Moment hierarchy for a compass-type model on the Shastry–Sutherland lattice, K = (1, 1)

Spins 1/2 with Pauli matrices σ = (X, Y, Z) sit on the infinite Shastry–Sutherland lattice (a square lattice with orthogonal diagonal dimers, equivalent to the tiling 3².4.3.4). Its 2D cell has four sites (A1 to A4), and A2(−1,0) is A2 shifted by (−1,0) cells. Each cell's ten bonds form two symmetry classes:
class 1, K₁ = 1: x-bonds A1–A2, A1–A3, A2–A4, A3–A4; y-bonds A1–A2(−1,0), A1–A3(0,1), A2–A4(0,1), A3–A4(−1,0) (making a connected net)
class 2, K₂ = 1: x-bond A1–A4(−1,1); y-bond A2–A3 (making dimers)
H = Σ K σᵞᵢσᵞⱼ counts each bond once. Here γ is the bond's own axis. Bound the ground-state energy per site, e.

Bounds and proved ranges are rounded outwards (lower ends down, upper ends up). Gaps and percentages come from the printed numbers.

Let k₁, k₂ be the means of ⟨σᵞσᵞ⟩ over each class. Then e = 2k₁ + 0.5 k₂. A symmetry that permutes the bonds' axes permutes X, Y and Z with them, by a rotation that includes time reversal if the permutation is odd. Squares give a first bound. Products are symmetrized, so that anticommuting strings cancel, and a string outside H is bounded by ±1.
Call A1 site 0 and A2, A3, A2(−1,0), A3(0,1), A4(−1,1) sites 1 to 5, with T₁ = X₀X₁+X₀X₂+Y₀Y₃+Y₀Y₄ and T₂ = X₀X₅. For V = 3.6 + T₁ + T₂,
  0 ≤ V² = 12.96 + 7.2 T₁ + 7.2 T₂ + T₁² + 2T₁T₂ + T₂².
On average T₁ = 4k₁, T₂ = k₂, T₁² ≤ 8, T₁T₂ ≤ 2 and T₂² = 1, so 28.8 k₁ + 7.2 k₂ ≥ −25.96.
Multiplying by 5/72 gives e ≥ −1.8028.

Any state bounds e from above. These repeat a unit along the given cell vectors, perhaps with commuting or disjoint gates on top, so that interval arithmetic can evaluate them on the infinite lattice.
optimized unit | repeated by | e ≤
eight unentangled spins | (1,0) (0,2) | −1.2807
eight spins with 20 commuting gates exp(−iθSᶻSᶻ), one a bond, in local axes | (1,0) (0,2) | −1.3811
one 16-site cluster | (2,0) (0,2) | −1.3714
one 16-site cluster joined by three 4-site gates | (2,0) (0,2) | −1.3940

The matrix ⟨P†Q⟩ over any list of operators is positive semidefinite in every state. A ground state averaged over symmetries keeps its energy, so entries can be equated under translations and 8 point operations, and many vanish or coincide by spin symmetries and time reversal. Optimizing over the remaining entries, or moments, is a semidefinite program, whose dual certificate is verified in interval arithmetic. The list is centred on A1, with 1 included, and reach is the sum of an operator's sites' distances from the centre, in bonds. For example, with A1, A2, A2(−1,0), A4(−1,1) as sites 0 to 3, the matrix's real part includes
P \ Q | X₀ | X₁ | X₃ | iZ₀Y₂
X₀ | 1 | k₁ | k₂ | k₁
X₁ | k₁ | 1 | ⟨X₁X₃⟩ | 0
X₃ | k₂ | ⟨X₁X₃⟩ | 1 | 0
iZ₀Y₂ | k₁ | 0 | 0 | 1

rung | operators added (how many) | moments | e ≥ | relative gap to −1.3940 | uncertified k₁, k₂ | seconds
1 | X, Y, Z to reach 1 (18); H's own bond strings to reach 1 (5) | 6 | −1.7678 | 27% | −0.71, −0.71 | <0.1
2 | X, Y, Z to reach 6 (339); H's own bond strings to reach 8 (114) | 310 | −1.7678 | 27% | −0.71, −0.71 | 0.2
3 | other Pauli strings on bonds to reach 5 (432) | 566 | −1.4865 | 6.6% | −0.59, −0.63 | 0.4
4 | products of spins two steps apart to reach 3 (324) | 1011 | −1.4733 | 5.7% | −0.58, −0.62 | 0.9
5 | three-spin products to reach 3 (675) | 1388 | −1.4489 | 3.9% | −0.57, −0.61 | 2
6 | X, Y, Z to reach 8 (579); H's own bond strings to reach 11 (228); other Pauli strings on bonds to reach 10 (1416); products of spins two steps apart to reach 8 (2394); three-spin products to reach 5 (1701) | 6835 | −1.4395 | 3.3% | −0.57, −0.61 | 77
Three-spin products live on connected triples.

Starting from rung 5's −1.4489, each group of operators is either dropped or extended by one shell, and the extensions' gains were used to choose rung 6:
operators | e ≥ if dropped | next reach (how many) | moments | e ≥ if extended
X, Y, Z | −1.4518 | 7 (450) | 1470 | −1.4484
H's own bond strings | −1.4515 | 9 (156) | 1594 | −1.4483
other Pauli strings on bonds | −1.4590 | 6 (528) | 1476 | −1.4481
products of spins two steps apart | −1.4526 | 4 (639) | 1616 | −1.4470
three-spin products | −1.4733 | 4 (1134) | 2841 | −1.4476
Dropping three-spin products costs most, 0.0244 or 44% of that rung's gap. Of the extensions that were run, that of products of spins two steps apart gains most, 0.0019 or 3.5% of that rung's gap. Adding other Pauli strings on bonds gained 0.2813 at first, but only 0.0101 of that is lost by dropping them now.

Rung 6 raises the −1.8028 worked out above to −1.4395, with a separate certificate that isn't printed. So −1.4395 ≤ e ≤ −1.3940, which is 0.1133 to 0.1588 below the unentangled state's −1.2807. Diagonalizing 16 sites with periods (2,0) (0,2) gives an uncertified −1.4328. Minimizing and maximizing a mean under rung 5 and e ≤ −1.3940 bounds it too.
symmetry-averaged mean | rung 6, uncertified | best trial state | proved range
k₁ | −0.568 | −0.554 | −0.593 to −0.507
k₂ | −0.605 | −0.573 | −0.757 to −0.416

At other values of K₂, rung 5 and a state with commuting gates, its repeating unit and angles chosen afresh for each row, give these bounds, beside the rung's uncertified means:
K₂ | e ≥ | e ≤ | relative gap | k₁ | k₂
0.25 | −1.2411 | −1.1856 | 4.7% | −0.59 | −0.49
0.5 | −1.3053 | −1.2467 | 4.7% | −0.59 | −0.54
0.75 | −1.3749 | −1.3119 | 4.8% | −0.58 | −0.58
1.25 | −1.5266 | −1.4543 | 5.0% | −0.56 | −0.64
1.5 | −1.6079 | −1.5312 | 5.0% | −0.56 | −0.66
2 | −1.7794 | −1.6954 | 5.0% | −0.54 | −0.71